A spin-6 Bose gas with collision energies 0, 1, 1, 5, 3, 0, 3: bounds for all particle numbers

N bosons of spin f = 6 share one spatial mode, so each has 13 states. With n_F the number of pairs of total spin F = 0, 2, 4, 6, 8, 10, 12,
H = n₂ + n₄ + 5 n₆ + 3 n₈ + 3 n₁₂.
Bound the ground-state energy E_N for every N, and the energy per pair e = lim 2E_N/N².

Bounds are rounded outwards (lower ones down, upper ones up), and the certificate's constant and x_F terms down. Gaps and percentages come from the printed numbers.

The energy per pair is linear in the fractions x_F of pairs with each F, and any condensate bounds it from above. In one Zeeman state the x_F are squared Clebsch–Gordan coefficients, and the energies are about 3 for |6⟩, 1.565 for |5⟩, 2.245 for |4⟩, 2.920 for |3⟩, 2.348 for |2⟩, 2.210 for |1⟩ and 2.098 for |0⟩. The lowest has x = (0, 0, 0, 0, 0, 11/23, 12/23) and the energy 36/23. Among all superpositions of two Zeeman states, the following have the two lowest interior minima. The state √p |6⟩ + √(1 − p) |2⟩ has at most 3 p² + 2.3476 (1 − p)² + (678/437) p(1 − p), which is at most 1.697 at p = 0.414. The state √p |4⟩ + √(1 − p) |−1⟩ has at most (981/437) p² + 2.2101 (1 − p)² + 2.5711 p(1 − p), which is at most 1.757 at p = 0.491. A search over all 13 amplitudes finds nothing below the best of these, so e ≤ 1.566, with x ≈ (0, 0, 0, 0, 0, 0.478, 0.522).

For k = 1, …, 12, the rank-k multipole's square, N + 2 Σ R_k(F) n_F with the 6j symbol R_k(F) = 13{6 6 F; 6 6 k}, isn't negative. So G_k = Σ R_k(F) x_F ≥ −1/(N − 1), which tends to 0. Minimizing over the x_F under such conditions bounds e from below. Start from e ≥ 0 at x₀ = 1, and each time impose the violated one that gains most. Only the closest runners-up are named, and bounds come from the unrounded minima.
1. G₃ = (−308 x₀ − 184 x₂ + 19 x₄ + 140 x₆ + 58 x₈ − 132 x₁₀ + 121 x₁₂)/308 is −1 there. Imposing G₃ ≥ 0 gives e ≥ 0.874, at x₄ = 132/151 and x₁₀ = 19/151. In its place, G₁ (which was −1.0) would give no gain, G₅ (which was −1.0) would give no gain and G₇ (which was −1.0) would give no gain.
2. G₉ = (−9044 x₀ + 4522 x₂ − 3192 x₄ + 1505 x₆ + 2762 x₈ + 349 x₁₀ + 4 x₁₂)/9044 is −0.304 there. Imposing G₉ ≥ 0 gives e ≥ 1.525, at x₄ ≈ 0.051, x₁₀ ≈ 0.458 and x₁₂ ≈ 0.491. In its place, G₄ (which was −0.33) would give 1.412, G₁ (which was −0.63) would give 1.228 and G₆ (which was −0.18) would give 1.193.
All 12 now hold. As Σ x_F = 1,
x₂ + x₄ + 5 x₆ + 3 x₈ + 3 x₁₂ ≥ 1.525 + 3.752 G₃ + 2.144 G₉ + 4.371 x₀ + 0.6444 x₂ + 1.4127 x₆ + 0.1136 x₈,
so for every N, 1.525 N(N − 1) − 5.896 N ≤ 2E_N ≤ (36/23) N(N − 1). This certificate is rounded.

Unrounded, the best condensate has, for k ≤ 8, G₁ ≈ 0.60, G₂ ≈ 0.16, G₃ = 0, G₄ ≈ 0.092, G₅ ≈ 0.21, G₆ ≈ 0.21, G₇ ≈ 0.14, G₈ ≈ 0.061. With its energy rounded up to 1.566, the excess of 0.041 over 1.525 comes from the certificate's terms (multiplier times value in the unrounded state), led by 2.144·0.0187 for G₉ (98%). The other 2% is rounding.

Any q of the bosons have at least the q-particle ground energy, so that energy per pair also bounds e. It can be taken for the plain H, or after subtracting the best multiples of the G_k.
q | levels | e ≥, plain | e ≥, with G_k | gap | time
2 | 7 | 0.000 | 1.525 | 6.0% | 1 ms
3 | 25 | 0.782 | 1.528 | 5.5% | 0.1 s
4 | 86 | 1.028 | 1.530 | 5.2% | 0.3 s
6 | 676 | 1.245 | 1.537 | 4.2% | 0.9 s
Gaps are shares of 205/91 − 1.566, the gain over the mean pair energy. So 1.537 ≤ e ≤ 1.566, with the lower bound from the row q = 6, whose own certificate isn't printed. With the energy capped at that upper bound, the linear program proves that the optimal condensate has x₀ ≤ 0.010 and a spin per boson, √(42 G₁), of 1.39 to 5.01.

At finite N, the bounds on E_N are:
N | ≥ (same certificate) | ≥ (linear program at this N) | ≤ (diagonalization) | ≤ (condensate)
4 | −2.7 | 1.1 | 6.2 | 9.4
5 | 0.5 | 3.6 | 10.7 | 15.7
6 | 5.1 | 6.9 | 18.7 | 23.5
8 | 19.1 | 20.2 | 37.6 | 43.9
9 | 28.3 | 29.1 | 49.4 | 56.4